Lowest energy at 5/2 flux quanta per cell in an oblique lattice with plane group p1

A spinless charge in the infinite plane has H = (−i∇ − A)² + V, with

V = 0.3 C₁ + 0.2 C₂ + 0.3 C₃
C₁ = sin x
C₂ = sin y
C₃ = sin(x − y)

The coordinates are the phases bᵢ·r of the cell's reciprocal basis, so ∇² = ∂x² + 0.5∂x∂y + 1.5∂y², with energies in units of ħ²b₁²/2m. Reciprocal vectors G = (h, j) have integer entries, and |G|² = h² + 0.5hj + 1.5j². Lengths are in units of 1/b₁. The field B = curl A is uniform, and B times the cell's area is 2π × 5/2. Bound the bottom E₀ of the spectrum.

Bounds are rounded outwards (lower ones down, upper ones up) unless marked ≈, and the factors exp(−X/2) and √(1 − exp(−X)) below are rounded up. Percentages come from the printed numbers.

The cell's area is 4π²/√1.4375, so B ≈ 0.4770502, and without V the Landau levels are (2n + 1)B. Term by term V ≥ −(0.3×1 + 0.2×1 + 0.3×1) = −0.8, and subdividing the cell proves V ≥ v = −0.698. Hence E₀ ≥ B + v ≥ −0.221. By the diamagnetic inequality, E₀ is also at least its value with no field, which plane waves put above −0.080. To mix the two, let K = (−i∇ − A)² ≥ B and write H = 0.7K + (0.3K + V). The bracket is at least the bottom of −0.3∇² + V, which plane waves put above −0.229. So E₀ ≥ 0.7B − 0.229 ≥ 0.104, better than either.

Let P project on the lowest Landau level. It turns a wave exp(iG·r) into exp(−X/2) times a unitary, with X = |G|²/2B. These are the waves of V and V²:

wave | G² | sum of coefficients' sizes ≤ | X | exp(−X/2) ≤
C₁ | 1 | 1 | 1.048 | 0.593
C₂ | 1.5 | 1 | 1.572 | 0.456
C₃ | 2 | 1 | 2.096 | 0.351
C₄ = cos x | 1 | 1 | 1.048 | 0.593
C₅ = cos y | 1.5 | 1 | 1.572 | 0.456
C₆ = cos(x − y) | 2 | 1 | 2.096 | 0.351
C₇ = cos(x + y) | 3 | 1 | 3.144 | 0.208
C₈ = cos 2x | 4 | 1 | 4.192 | 0.123
C₉ = cos(2x − y) | 4.5 | 1 | 4.72 | 0.095
C₁₀ = cos(x − 2y) | 6 | 1 | 6.29 | 0.044
C₁₁ = cos 2y | 6 | 1 | 6.29 | 0.044
C₁₂ = cos(2x − 2y) | 8 | 1 | 8.38 | 0.016

So ‖PVP‖ ≤ 0.3×0.593 + 0.2×0.456 + 0.3×0.351 = 0.3744. Each wave leaks out of the level with amplitude √(1 − exp(−X)), so the squared coupling to higher levels is at most (0.3×0.806 + 0.2×0.891 + 0.3×0.937)² ≤ 0.492. It's also at most ‖PV²P‖, and
V² = 0.11 − 0.06 C₄ + 0.09 C₅ + 0.06 C₆ − 0.06 C₇ − 0.045 C₈ − 0.09 C₉ + 0.06 C₁₀ − 0.02 C₁₁ − 0.045 C₁₂
makes that at most 0.11 + 0.06×0.593 + 0.09×0.456 + 0.06×0.351 + 0.06×0.208 + 0.045×0.123 + 0.09×0.095 + 0.06×0.044 + 0.02×0.044 + 0.045×0.016 ≤ 0.239. The two blocks of H are at least B − 0.3744 ≥ 0.1026 and 3B + v ≥ 0.7331. The 2×2 matrix with that diagonal and squared coupling 0.239 gives E₀ ≥ −0.164, which is no improvement. From above, the level's Gaussian state damps each wave by exp(−X). Centred at (3/2, 5/3)π, where C₁ ≈ −1.00, C₂ ≈ −0.87 and C₃ ≈ −0.50, it gives E₀ ≤ 0.318.

The unitaries for (1, 0) and (0, 1) commute up to exp(±2πi × 2/5), so they reduce to 5×5 clock and shift matrices, times phases exp(iθ₁) and exp(iθ₂). Now let P keep N levels. At each θ, Ritz's method gives an upper bound. Any E < (2N + 1)B + v is a lower one if no eigenvalue falls below it on subtracting [PV²P − (PVP)²]/[(2N + 1)B + v − E] (Schur). The best state's energy is stationary in θ, so a grid of half-spacing δ misses it by at most ½Σ|V(G)|(|h| + |j|)²δ² ≈ 0.850δ², an allowance that the lower bounds include.

N | (2N + 1)B + v | E₀ ≥ | E₀ ≤ | width/(B − E₀) | allowance for θ | time
1 | 0.73 | 0.124 | 0.270 | 57% | 0.0010 | 0.2 s
2 | 1.69 | 0.204 | 0.247 | 17% | 0.0010 | 0.2 s
4 | 3.60 | 0.2213 | 0.2255 | 1.6% | 0.00012 | 0.9 s
8 | 7.41 | 0.222356 | 0.222419 | 0.025% | 1.3×10⁻⁵ | 2.3 s
20 | 18.86 | 0.222363 | 0.222377 | 0.0055% | 1.3×10⁻⁵ | 10 s

So 0.222363 ≤ E₀ ≤ 0.222377, and the lattice lowers the energy by between 0.254673 and 0.254688. The lowest level's upper bound alone finds 81% of the proved 0.254673. At other fields:

flux quanta | B | E₀ | B − E₀
0 | 0 | [−0.080, −0.079] | [0.079, 0.080]
2 | 0.3816 | [0.153, 0.155] | [0.226, 0.229]
5/2 | 0.4770502 | [0.222363, 0.222377] | [0.254673, 0.254688]
6 | 1.1449 | [0.743, 0.745] | [0.399, 0.402]